The three lowest ¹D levels of Fe²²⁺, by Lehmann's method

Fe²²⁺ has four electrons around a clamped point nucleus of charge Z = 26. In the continuum, H = Σᵢ(pᵢ²/2 − 26/rᵢ) + Σᵢ<ⱼ 1/rᵢⱼ hartree. The sector ¹D has spin 0, L = 2 and even parity, with multiplets at E₁ ≤ E₂ ≤ …. Enclose E₁, E₂ and E₃.

Bounds and ranges are rounded outwards (lower ends down, upper ends up), with c and η rounded up. Gaps and the last table's ranges come from the printed numbers.

For a large nuclear charge Z, first-order perturbation theory gives:
order as Z → ∞ | configuration | energy | at Z = 26
1 | 1s²2p² | −(5/4)Z² + 1.7472Z | −799.57
2 | 96.8% 1s²2s3d and 3.2% 1s²2p3p | −(85/72)Z² + 1.3536Z | −762.86
3 | 96.8% 1s²2p3p and 3.2% 1s²2s3d | −(85/72)Z² + 1.4139Z | −761.29
4 | 99.5% 1s²2s4d, 0.5% 1s²2p4p and traces of others | −(37/32)Z² + 1.2084Z | −750.21

Lehmann's method needs a proved count of the ¹D levels below some ρ. Bazley's inequality 1/r₁₂ ≥ P(P r₁₂ P)⁻¹P gives solvable Hamiltonians below H, where P projects on pairs from a set of hydrogenic and compact Slater-type orbitals. All omitted orbitals of each l are lowered to the first of them (marked ≥) and feel no repulsion, so the lowest state that uses one is infinitely degenerate, and caps every bound.
orbitals | states | cap (core + omitted orbitals) | E₁ ≥ | E₂ ≥ | E₃ ≥ | E₄ ≥
no repulsion | – | – | −845 | −798.056 | −798.056 | −781.625
1s–2s, 2p–4p, 3d–4d, 4f | 823 | ²S + ≥5d at −753.263 | −808.030 | −769.855 | −768.551 | −756.908
1s–2s, 2p–4p, 3d–4d, 4f + 2 compact | 1586 | ²S + ≥5d at −749.805 | −804.381 | −766.396 | −765.192 | −753.450
1s–3s, 2p–4p, 3d–5d, 4f + 5 compact | 7603 | ²P° + ≥5p at −747.134 | −802.836 | −765.175 | −763.939 | −752.160
1s–3s, 2p–4p, 3d–5d, 4f + 14 compact | 51968 | ²P° + ≥5p at −746.539 | −801.657 | −764.533 | −763.014 | −751.590

From above, 500 Gaussians exp(−Σ aᵢⱼ rᵢ·rⱼ) times (uₓ + iu_y)(vₓ + iv_y), with u and v linear in the rᵢ, projected on ¹D, give E₁ ≤ −800.8815, E₂ ≤ −763.756 and E₃ ≤ −762.279. E₁ and E₂ are at least 36 apart; E₂ and E₃ are at least 0.74 apart; E₃ and E₄ are at least 10 apart. So exactly three levels lie below ρ = −751.590.

If (H − x)(H − ρ)/(H + c) is negative on a j-dimensional trial space, with H + c > 0, at least j levels lie between x and ρ. For normalized Ritz vectors ψᵢ with values Uᵢ, the inverse is needed only on Rᵢ = (H − Uᵢ)ψᵢ, and only from above (Goerisch). Split H into kinetic and potential energy, T + V. In this sector H ≥ −801.657, so a dilation gives 0.8T + V ≥ −801.657/0.8. Hence H + c ≥ 0.2(T + 400) for c = 1083 ≥ 0.2 × 400 + 801.657/0.8. Heat kernels then give a matrix η ≥ ⟨Rᵢ,(T + 400)⁻¹Rⱼ⟩. As (ρ + c)/0.2 ≤ 1660, level i loses about 1660ηᵢᵢ/(ρ − Uᵢ) while that is well below the spacings. Otherwise a higher vector's loss can drag down the levels beneath it. The proved bounds solve the whole 3×3 problem, in ball arithmetic.
25 Gaussians (9.3 s):
  U₁ = −799.409, ‖R₁‖² = 76600, η₁₁ = 1.05, proved E₁ ≥ −916
  U₂ = −761.707, ‖R₂‖² = 121000, η₂₂ = 1.55, proved E₂ ≥ −904
  U₃ = −760.201, ‖R₃‖² = 112000, η₃₃ = 1.56, proved E₃ ≥ −831.5
70 Gaussians (29 s):
  U₁ = −800.751, ‖R₁‖² = 33200, loss ≈ 1660 × 0.105/49.2 = 3.5, proved E₁ ≥ −804.32
  U₂ = −763.513, ‖R₂‖² = 39000, loss ≈ 1660 × 0.187/11.9 = 26, proved E₂ ≥ −787.7
  U₃ = −762.080, ‖R₃‖² = 37200, loss ≈ 1660 × 0.133/10.5 = 21, proved E₃ ≥ −781.6
200 Gaussians (210 s):
  U₁ = −800.872, ‖R₁‖² = 13600, loss ≈ 1660 × 0.00942/49.3 = 0.32, proved E₁ ≥ −801.190
  U₂ = −763.741, ‖R₂‖² = 16100, loss ≈ 1660 × 0.0137/12.2 = 1.9, proved E₂ ≥ −765.60
  U₃ = −762.266, ‖R₃‖² = 14300, loss ≈ 1660 × 0.0131/10.7 = 2.0, proved E₃ ≥ −764.28
500 Gaussians (1500 s):
  U₁ = −800.8815, ‖R₁‖² = 3710, loss ≈ 1660 × 6.28×10⁻⁴/49.3 = 0.021, proved E₁ ≥ −800.9027
  U₂ = −763.756, ‖R₂‖² = 4180, loss ≈ 1660 × 0.00109/12.2 = 0.15, proved E₂ ≥ −763.904
  U₃ = −762.279, ‖R₃‖² = 4030, loss ≈ 1660 × 0.00102/10.7 = 0.16, proved E₃ ≥ −762.438

Lower bounds with 500 Gaussians, and gaps relative to binding energies of about 66.6, 29.4 and 28.0:
method | E₁ | E₂ | E₃
comparison Hamiltonian | −801.657 (1.2%) | −764.533 (2.6%) | −763.014 (2.6%)
Lehmann without the weight 1/(H + c) | −1141 (511%) | −1107 (1200%) | −877 (410%)
one vector, ρ = the next comparison level | −800.9090 (0.041%) | −766.07 (7.9%) | −762.438 (0.57%)
one vector, ρ = the bound just proved for the level above | −800.9094 (0.042%) | −765.07 (4.5%) | −762.438 (0.57%)
all three vectors together | −800.9027 (0.032%) | −763.904 (0.50%) | −762.438 (0.57%)
For E₁, moving ρ from −764.533 to −751.590 by including the higher vectors narrows the gap by a factor of 1.3.

The ¹D continuum starts at the lowest ²S level of Fe²³⁺, which a separate calculation puts in [−734.317, −734.315]. The best enclosures follow, with each binding energy also written as 264.5/ν². The last two columns are the trial states', and uncertified.
i | Eᵢ | Eᵢ − E₁ | binding | ν | ⟨Σrᵢ⟩ | repulsion
1 | [−800.9027, −800.8815] | 0 | [66.564, 66.588] | [1.99303, 1.99340] | 0.537 | 42.80
2 | [−763.904, −763.756] | [36.97, 37.15] | [29.43, 29.59] | [2.9897, 2.9980] | 0.816 | 33.40
3 | [−762.438, −762.279] | [38.44, 38.63] | [27.96, 28.13] | [3.0663, 3.0758] | 0.859 | 34.79